The second heavy-hole miniband of a GaAs/AlGaAs superlattice with five layers in 14 nm

At zero in-plane momentum, a heavy hole's envelope u(z) has H = −(d/dz) p (d/dz) + V, with p = (38.1/m) meV nm² for a relative mass m. These model layers repeat without end:

layer | material | d (nm) | V (meV) | m
1 | Al0.3Ga0.7As | 1.2 | 150 | 0.38
2 | GaAs | 6 | 0 | 0.35
3 | Al0.2Ga0.8As | 1 | 100 | 0.37
4 | GaAs | 5 | 0 | 0.35
5 | Al0.1Ga0.9As | 0.8 | 50 | 0.36

Enclose miniband 2 for all Bloch vectors, in meV.

All bounds are rounded outwards (lower ones down, upper ones up). Widths, gaps and percentages come from the printed bounds.

A free (Neumann) cut lets u jump, so it can only lower the levels. A hard (Dirichlet) one forces u = 0, and can only raise them. Neither leaves any dependence on the Bloch vector. Cutting all five interfaces leaves boxes with levels V + p(jπ/d)², from j = 0 if free and j = 1 if hard. Here p ≈ 100.3, 108.86, 102.97, 108.86, 105.8 and pπ²/d² ≈ 687, 29.8, 1016, 43.0, 1632. Rounded outwards, the free levels start 0, 0, 29 and the hard ones 30, 43, 120.

Cutting through the middles of layers 1 and 3 leaves two wells.

between layers | lowest free levels ≥ | lowest hard levels ≤
1 and 3 | 11.6, 50.3 | 21.7, 86.6
3 and 1 | 14.3, 60.3 | 24.7, 97.7

Sorted, these put miniband 2 in [14.3, 24.7] and miniband 3 above 50.3, which proves a gap between them.

Each level is certified by a count. A layer's solution with end values u and w gives ⟨H − E⟩ = a(u² + w²) − 2buw, where q = √(|E − V|/p), a = pq cot qd and b = pq/sin qd (hyperbolic if E < V). Adding these forms gives an exact Schur complement, a cyclic matrix in which neighbouring interfaces couple by −b (the last by +b if u is antiperiodic). So the levels below E number Σ ⌊qd/π⌋, over layers with E > V, plus that matrix's negative pivots (Wittrick–Williams).

By Floquet theory the bottom of miniband 2 is the second antiperiodic level. At E = 19.8, with p and q unrounded in the later columns:

layer | E − V | q | qd | a | b
1 | −130.2 | 1.1396 | 1.367 | 130.11 | 62.25
2 | 19.8 | 0.4265 | 2.559 | −70.45 | 84.37
3 | −80.2 | 0.8825 | 0.883 | 128.41 | 90.73
4 | 19.8 | 0.4265 | 2.132 | −29.21 | 54.85
5 | −30.2 | 0.5342 | 0.427 | 140.25 | 128.35

From the interface before layer 1, the diagonal is 270.36, 59.66, 57.96, 99.20, 111.04 and the corner entry 128.35. These rounded entries have pivots 270, 45.3, −99.1, 182, 0.64, of the same signs as the exact ones, so the count is 0 + 1 = 1 and the bottom is above 19.8.

The top of miniband 2 is the second periodic level. At E = 23.3:

layer | E − V | q | qd | a | b
1 | −126.7 | 1.1241 | 1.349 | 128.99 | 62.72
2 | 23.3 | 0.4626 | 2.776 | −131.52 | 140.83
3 | −76.7 | 0.8631 | 0.863 | 127.35 | 91.22
4 | 23.3 | 0.4626 | 2.313 | −46.21 | 68.35
5 | −26.7 | 0.5023 | 0.402 | 139.34 | 128.80

From the interface before layer 1, the diagonal is 268.33, −2.53, −4.17, 81.14, 93.13 and the corner entry −128.80. These rounded entries have pivots 268, −17.2, 1150, 73.9, −1.1, of the same signs as the exact ones, so the count is 0 + 2 = 2 and the top is below 23.3.

Bisecting on the same count gives the levels for each choice of cut:

cut at | bottom ≥ | top ≤ | excess over the last row's width | time
every interface | 0 | 43 | 1157% | –
every barrier | 14.3 | 24.7 | 204% | 0.2 s
middle of layer 1 only | 19.84 | 23.26 | none to these digits | 62 ms on average
middle of layer 2 only | 16.9 | 53.6 | 973% | –
middle of layer 3 only | 15.44 | 23.89 | 147% | –
middle of layer 4 only | 18.2 | 54.5 | 961% | –
middle of layer 5 only | 17.14 | 26.38 | 170% | –
no cut | 19.84 | 23.26 | – | 59 ms

The free cut in layer 3 loses about 4.4 at the bottom. Adding γu² just after it and subtracting γu² just before it changes nothing in the uncut crystal, but makes the bound 19.31 at γ = 99, 19.84 at γ = 200 and 19.52 at γ = 400 meV nm. These γ are chosen from the uncut crystal's edge state, as about half, once and twice its p(du/dz)/u ≈ 198 there.

With no cut, the bottom is also at most 19.85 and the top at least 23.25, so the width lies in [3.40, 3.42]. Miniband 1 ends in [14.67, 14.68], so the gap below lies in [5.16, 5.18]. Miniband 3 starts in [54.77, 54.78], so the gap above lies in [31.51, 31.53].